The one-dimensional exponential model of He₃²⁺

Four electrons on a continuous line repel by w(r) = exp(−r/3), in atomic units. Fixed nuclei of charges 2, 2 and 2 at x = −3, 0 and 3 attract each with v(x) = −2 exp(−|x + 3|/3) − 2 exp(−|x|/3) − 2 exp(−|x − 3|/3). E is the lowest singlet, and E′ the lowest triplet. Nuclear repulsion is not included.

Bounds, including those on v, orbital energies and Onsager's cost, are rounded outwards (lower ones down, upper ones up). Gaps and the percentage recovered come from the printed numbers.

Cutting the line at ±10 with Neumann conditions can only lower E, and v ≥ −0.292 outside. With one, two, three or four electrons out there, their repulsion dropped and the rest bounded as below, the energy is at least −7.217 − 0.292 = −7.509, −5.387 − 2 × 0.292 = −5.971, −3.004 − 3 × 0.292 = −3.880 or −4 × 0.292 = −1.168. So a lower bound for |x| < 10 holds on the whole line, up to −7.509.

At the nuclei, v(0) = −2 exp(−1) − 2 − 2 exp(−1) = −3.472 and v(3) = −2 exp(−2) − 2 exp(−1) − 2 = −3.006. Inside the cuts, orbitals 1 to 6 have energies of at least −3.004, −2.639, −2.407, −1.976, −1.578, −1.236. Dropping w gives E ≥ −2 × 3.004 − 2 × 2.639 = −11.286.

Onsager: w is positive definite, so the four electrons with countercharges 1.1, 1.4 and 1.1 at −3, 0 and 3 have energy ≥ 0, self-terms included. In place of their repulsion, v becomes −0.9 exp(−|x + 3|/3) − 0.6 exp(−|x|/3) − 0.9 exp(−|x − 3|/3), at a cost of ½(4 + 1.1² + 1.4² + 1.1²)w(0) + 3.08w(3) + 1.21w(6) ≤ 5.487. The new levels inside the cuts give E ≥ −2 × 1.106 − 2 × 0.950 − 5.487 = −9.599, recovering 62% of w's effect (about 2.70).

A preliminary trial state gives E ≤ −8.58. Bazley's inequality w ≥ P[P(w + c)⁻¹P]⁻¹P − c holds for any projection P and shift c > 0. If P keeps the orbital products with energy under the cutoff −8.58 + 6c, all others stay at or above −8.58, and a finite matrix gives the bound. Projected singly, the pairs in the orbitals (1,1,2,2), even or odd under exchange, would trade means for harmonic means:
pair | number | ⟨w⟩ | 1/⟨1/(w + 0.05)⟩ − 0.05
(1,1) even | 1 | 0.686 | 0.620
(1,2) odd | 3 | 0.516 − 0.094 ≈ 0.422 | 0.368
(1,2) even | 1 | 0.516 + 0.094 ≈ 0.610 | 0.536
(2,2) even | 1 | 0.499 | 0.352
First order is about −11.286 + 0.686 + 3 × 0.422 + 0.610 + 0.499 ≈ −8.225. The cutoff −8.28 keeps 104 singlets and gives −8.588. The best trial state's main configurations in the first eight orbitals have these uncertified weights.
orbitals | energy | in that matrix's lowest state | in the best trial state
(1,1,2,2) | −2 × 3.004 − 2 × 2.639 = −11.286 | 0.5801 | 0.5787
(1,2,2,3) | −3.004 − 2 × 2.639 − 2.407 = −10.689 | 0.1730 | 0.1727
(1,1,2,4) | −2 × 3.004 − 2.639 − 1.976 = −10.623 | 0.1394 | 0.1395
(1,1,3,3) | −2 × 3.004 − 2 × 2.407 = −10.822 | 0.0596 | 0.0600
(1,2,3,4) | −3.004 − 2.639 − 2.407 − 1.976 = −10.026 | 0.0100 | 0.0099
(1,1,3,5) | −2 × 3.004 − 2.407 − 1.578 = −9.993 | 0.0089 | 0.0090
(1,1,2,6) | −2 × 3.004 − 2.639 − 1.236 = −9.883 | 0.0086 | 0.0088
all others | – | 0.0204 | 0.0214

Rayleigh–Ritz with walls at ±10 gives upper bounds, and gaps are relative to w's effect, 2.70.
c | cutoff | Neumann states | lower | upper | gap | time
0.05 | −8.28 | 104 | −8.5871 | −8.5819 | 0.19% | 0.12 s
0.2 | −7.38 | 251 | −8.5851 | −8.5824 | 0.10% | 0.20 s
0.5 | −5.58 | 952 | −8.5838 | −8.5827 | 0.041% | 1.1 s
So −8.5838 ≤ E ≤ −8.5827. The trial state has ⟨Σw⟩ ≈ 2.40 and largest natural occupations 1.974, 1.842, 0.162, 0.020, with 1.296, 1.408 and 1.296 electrons nearest to x = −3, 0 and 3.

The same method encloses the other state.
state | bound without w (inside the cuts) | main orbitals and weight | lower | upper | minus E
lowest triplet | −11.054 | (1,1,2,3), 73% | −8.47245 | −8.47152 | [0.11025, 0.11228]

Moving the three nuclei gives:
spacings | nuclear repulsion | that plus E | E′ − E
2, 2 | 8w(2) + 4w(4) = 5.1617 | [−4.8994, −4.8978] | [0.2973, 0.3014]
2.5, 2.5 | 8w(2.5) + 4w(5) = 4.2323 | [−5.0469, −5.0446] | [0.1918, 0.1961]
3, 3 | 8w(3) + 4w(6) = 3.48438 | [−5.0995, −5.0983] | [0.11025, 0.11228]
3.5, 3.5 | 8w(3.5) + 4w(7) = 2.8791 | [−5.1124, −5.1108] | [0.0524, 0.0556]
4.5, 4.5 | 8w(4.5) + 4w(9) = 1.9842 | [−5.1141, −5.1118] | [0.0043, 0.0089]